Klein–Gordon levels of a spinless particle in a Coulomb potential with a Gaussian well, from both sides

In the continuum in three dimensions (ħ = c = 1, unit mass), (E − V)²ψ = (1 − ∇²)ψ with V = −1.2/r − 0.3e^(−0.05r²). The less singular solution is taken at r = 0. Bound the lowest positive E for ℓ = 1, ℓ = 2 and ℓ = 3. Errors are relative to the binding energy 1 − E.

Bounds are rounded outwards (lower ones down, upper ones up). Errors come from the printed numbers.

In each sector, and for any φ(r), completing a square gives 1 − ∇² ≥ M = 1 + φ′ + (2ℓ + 2)φ/r − φ². A solution needs (E − V)² ≥ M somewhere, and V ≤ 0, so E ≥ inf L with L = V + √M. From above, a trial energy E < 1 is at or above the level once ⟨(E − V)²⟩ ≥ 1 + ⟨p²⟩ in some state, so any reduced radial function u gives E ≤ ⟨V⟩ + √(1 + ⟨p²⟩ − ⟨V²⟩ + ⟨V⟩²). From a simple start, and with coefficients from convex optimization, each step adds the term that does best and can be rounded and proved in interval arithmetic, with near ties going to the shorter formula. A few of the others, picked by rank, are compared with it, using unrounded and uncertified optima. The tables give L at a few radii, the lower bound's error, and the time to round and prove it. Errors are measured from the middle of a validated node count's interval.

Take ℓ = 1.
1. With φ = 0.6/r + 0.8, M = 1.44/r² + 2.24/r + 0.36 and L ≥ 0.509, tightest at r ≈ 1.7.
2. Adding r/(25 + r²) removes 85% of the error. That gain would be 96% as large with r e^(−0.2r) and 39% with 1/(2 + r). With φ = 0.62/r + 0.666 + 2.08r/(25 + r²), M = 1.4756/r² + 1.83816/r + 0.556444 + 7.8208/(25 + r²) − 2.77056r/(25 + r²) − 8.4864r²/(25 + r²)² and L ≥ 0.526, tightest at r ≈ 0.60 and 2.4.
3. Adding r e^(−0.5r) removes 71% of the error. That gain would be 82% as large with r/(4 + r²) and 23% with 1/(0.5 + r). With φ = 0.6/r + 0.73 + 2.15r/(25 + r²) − 0.0742r e^(−0.5r), M = 1.44/r² + 2.044/r + 0.4671 − 0.28196e^(−0.5r) + 0.145432r e^(−0.5r) + 8.17/(25 + r²) − 3.139r/(25 + r²) − 0.00550564r²e^(−r) + 0.31906r²e^(−0.5r)/(25 + r²) − 8.9225r²/(25 + r²)² and L ≥ 0.52807, tightest at r ≈ 0.96 and 2.8.
4. Adding r e^(−0.2r) removes 80% of the error. That gain would be 92% as large with e^(−2r) and 51% with r/√(0.25 + r²). With φ = 0.6/r + 0.716 − 0.4r/(25 + r²) − 0.1074r e^(−0.5r) + 0.1601r e^(−0.2r), φ′ + 4φ/r = 1.8/r² + 2.864/r − 0.4(125 + 3r²)/(25 + r²)² + 0.0537(r − 10)e^(−0.5r) + 0.03202(25 − r)e^(−0.2r) and L ≥ 0.52874, tightest at r ≈ 0.82, 2.4 and 6.3.
A node count gives 0.528903 < E < 0.528904.
step | L(0.3) | L(0.91) | L(1.8) | L(3) | L(5) | error | time
1 | 0.583 | 0.529 | 0.510 | 0.534 | 0.604 | 4.2% | 30 ms
2 | 0.5342 | 0.5273 | 0.5270 | 0.5279 | 0.5559 | 0.62% | 0.1 s
3 | 0.53485 | 0.52810 | 0.52865 | 0.52813 | 0.53573 | 0.18% | 0.2 s
4 | 0.53018 | 0.52877 | 0.52884 | 0.52887 | 0.52926 | 0.035% | 0.2 s
u = r² e^(−1.1r) has ⟨p²⟩ = 1.21, ⟨V⟩ ≈ −0.88766 and ⟨V²⟩ ≈ 0.96369, so the root is about 1.42627 and E ≤ 0.5387 (2.1%). u = r^(3/2) e^(−0.889r) has ⟨p²⟩ = 8693531/6000000 ≈ 1.448922, ⟨V⟩ ≈ −0.939386 and ⟨V²⟩ ≈ 1.174526, so the root is about 1.468619 and E ≤ 0.52924 (0.071%). The Schrödinger level, near 0.6521 with its rest mass, is too high by about 26%.

Take ℓ = 2.
1. With φ = 0.6/r + 0.61, M = 2.64/r² + 2.928/r + 0.6279 and L ≥ 0.786, tightest at r ≈ 3.0.
2. Adding r e^(−0.2r) removes 86% of the error. That gain would be 99% as large with r/(25 + r²). With φ = 0.4/r + 0.29 + 0.24r e^(−0.2r), M = 1.84/r² + 1.508/r + 0.9159 + 1.488e^(−0.2r) − 0.1872r e^(−0.2r) − 0.0576r²e^(−0.4r) and L ≥ 0.8117, tightest at r ≈ 4.0.
3. Adding r e^(−0.5r) removes 92% of the error. That gain would be 97% as large with r/(100 + r²). With φ = 0.4/r + 0.373 + 0.2218r e^(−0.2r) − 0.0853r e^(−0.5r), M = 1.84/r² + 1.9396/r + 0.860871 + 1.37516e^(−0.2r) − 0.2098228r e^(−0.2r) − 0.04919524r²e^(−0.4r) − 0.52886e^(−0.5r) + 0.1062838r e^(−0.5r) + 0.03783908r²e^(−0.7r) − 0.00727609r²e^(−r) and L ≥ 0.81548, tightest at r ≈ 1.7, 3.6 and 6.9.
A node count gives 0.8158019 < E < 0.8158020.
step | L(1) | L(2.5) | L(3.8) | L(5.7) | L(9) | error | time
1 | 1.004 | 0.791 | 0.796 | 0.836 | 0.854 | 16% | 40 ms
2 | 0.8147 | 0.8170 | 0.8118 | 0.8168 | 0.8341 | 2.2% | 90 ms
3 | 0.82145 | 0.81573 | 0.81549 | 0.81573 | 0.81835 | 0.17% | 0.2 s
u = r³ e^(−0.82r) has ⟨p²⟩ = 0.6724, ⟨V⟩ ≈ −0.4600072 and ⟨V²⟩ ≈ 0.2560988, so the root is about 1.2758949 and E ≤ 0.815888 (0.047%).

Take ℓ = 3.
1. With φ = 1.7/r + 0.37, M = 9.01/r² + 1.702/r + 0.8631 and L ≥ 0.9229, tightest at r ≈ 4.5 and 29.
2. Adding r e^(−r) removes 88% of the error. That gain would be 98% as large with r/(25 + r²). With φ = 2.5/r + 0.259 − 2.75r e^(−r), M = 11.25/r² + 0.777/r + 0.932919 − 11e^(−r) + 4.1745r e^(−r) − 7.5625r²e^(−2r) and L ≥ 0.9368, tightest at r ≈ 5.6 and 13.
A node count gives 0.938632 < E < 0.938633.
step | L(3) | L(4.8) | L(7.6) | L(12) | L(20) | error | time
1 | 0.9681 | 0.9236 | 0.9403 | 0.9330 | 0.9253 | 26% | 60 ms
2 | 0.9414 | 0.9380 | 0.9390 | 0.9371 | 0.9399 | 3.0% | 0.1 s
u = r⁴ e^(−0.58r) has ⟨p²⟩ = 0.3364, ⟨V⟩ ≈ −0.21017 and ⟨V²⟩ ≈ 0.05610, so the root is about 1.15086 and E ≤ 0.9407 (3.4%). u = r^3.05 e^(−0.425r) has ⟨p²⟩ ≈ 0.314105, ⟨V⟩ ≈ −0.200707 and ⟨V²⟩ ≈ 0.054582, so the root is about 1.140090 and E ≤ 0.93939 (1.2%).

Without the node counts, the best bounds above put the steps from one of these levels to the next between 0.28624 and 0.28715, and between 0.1209 and 0.1240.